Enclosing the natural occupation numbers of arsabenzene

Arsabenzene, C₅H₅As, is the planar ring As–CH–CH–CH–CH–CH, numbered 1 to 6 in that order. The ring atoms lie on a circle in the yz plane, with z pointing from its centre to As1 and numbers increasing from +z towards +y, and outside bonds are radial. Its bonds, and their symmetric copies, are As1–C2 = 1.86, C2–C3 = 1.40, C3–C4 = 1.40 and C–H = 1.09 Å. Ĥ is the Coulomb Hamiltonian of 6 π electrons (62 more are frozen) in 6 orbitals: π₁² π₂² π₃² of Hartree–Fock (RHF) in cc-pVDZ, and the 3 virtual π combinations closest to the STO-3G space. Its rounded integrals define a finite-basis problem, not the continuum one. Energies are in mEh, with totals counted from E(RHF) = −2426.394 Eh. The Fock levels are π₁ −483 (25% on C4), π₂ −356 (27% each on C2 and C6), π₃ −303 (43% on As1), π₄ 138 (44% on As1), π₅ 225 (27% each on C3 and C5) and π₆ 410 (28% on C4). Percentages are uncertified weights of orbitals on atoms and, below, of vectors in excitations i → a of the RHF determinant (only the largest are listed).

ψ is the lowest of 95 ¹A₁ states (in C₂v), and n₁ ≥ … ≥ n₆ are the eigenvalues of its spin-summed one-electron density matrix. Given sharp floors L under its energy and β under the next level, bound them from the energies E and occupations of trial states φ: configuration interaction truncated by excitation rank. Bounds are rounded outwards. Widths are taken from the printed bounds; other table entries, intermediate steps and diagnostics use unrounded values.

As an exception, sums of occupations come from their rounded bounds. The margin (±) from Weyl's inequality is rounded up.

The second ¹A₁ level (53% π₃ → π₄), rounded down, is β = 228. A verified Cholesky factorization of Ĥ − β plus a rank-one term proves that only ψ lies below it (this step needs the whole matrix, and is not timed below). A converged Temple bound gives L ≈ −65.792. By Eckart, the angle between φ and ψ has sin²θ ≤ (E − L)/(β − L). Half of any orbital's occupation is a probability, sin²α, and no measurement separates two states by more than their angle, so α moves by at most θ. By min–max this holds for each n_k.

CISD lies 4.2948 above L, so θ ≤ arcsin √(4.2948/293.792) ≈ 0.1213. Its n₄ = 0.0811 has α = 0.2028, so ψ's lies between 2 sin²(0.2028 − θ) and 2 sin²(0.2028 + θ), in [0.013, 0.203]. Its n₃ = 1.9215 has α = 1.3714, so ψ's lies between 2 sin²(1.3714 − θ) and 2 sin²(1.3714 + θ), in [1.801, 1.988]. Weyl's inequality with the trace distance gives only n₄ = 0.0811 ± 0.242, which does not even prove it positive. The last column divides by the uncertified true n₄ = 0.0993.
φ | dimension | ms to find φ | E − L | θ ≤ | true θ (uncertified) | n₃ of φ | of ψ | n₄ of φ | of ψ | width/n₄
RHF | 1 | <0.1 | 65.8 | 0.493 | 0.33 | 2 | [1.552, 2] | 0 | [0, 0.448] | 4.5
CISD | 31 | 0.3 | 4.29 | 0.122 | 0.065 | 1.9215 | [1.801, 1.988] | 0.0811 | [0.013, 0.203] | 1.9
CISDT | 64 | 0.6 | 3.42 | 0.109 | 0.056 | 1.9182 | [1.811, 1.982] | 0.0845 | [0.019, 0.193] | 1.8
CISDTQ | 89 | 0.9 | 0.0394 | 0.0116 | 0.0043 | 1.9038 | [1.893, 1.914] | 0.0991 | [0.089, 0.110] | 0.21
CISDTQ5 | 94 | 1 | 0.0383 | 0.0115 | 0.0042 | 1.9038 | [1.893, 1.914] | 0.0991 | [0.089, 0.110] | 0.21

With CISDTQ5's θ ≤ 0.0115:
occupation | φ's natural orbital | in φ | α | in ψ
n₁ | 100% π₁ | 1.9612 | 1.4310 | [1.954, 1.968]
n₂ | 100% π₂ | 1.9213 | 1.3712 | [1.912, 1.930]
n₃ | 100% π₃ | 1.9038 | 1.3497 | [1.893, 1.914]
n₄ | 99% π₄ | 0.0991 | 0.2245 | [0.089, 0.110]
n₅ | 100% π₅ | 0.0785 | 0.1994 | [0.069, 0.088]
n₆ | 99% π₆ | 0.0361 | 0.1348 | [0.030, 0.043]

The weak occupations, from n₄ on, add up to [0.188, 0.241], while 6 less the others gives [0.188, 0.241]. Between 0.02 and 1.98, a common rule for choosing active orbitals, lie n₁ to n₆, and provably no others. Lowering L by 0.1 would widen n₄ to [0.081, 0.119], by 1 to [0.054, 0.157] and by 10 to [0.003, 0.314].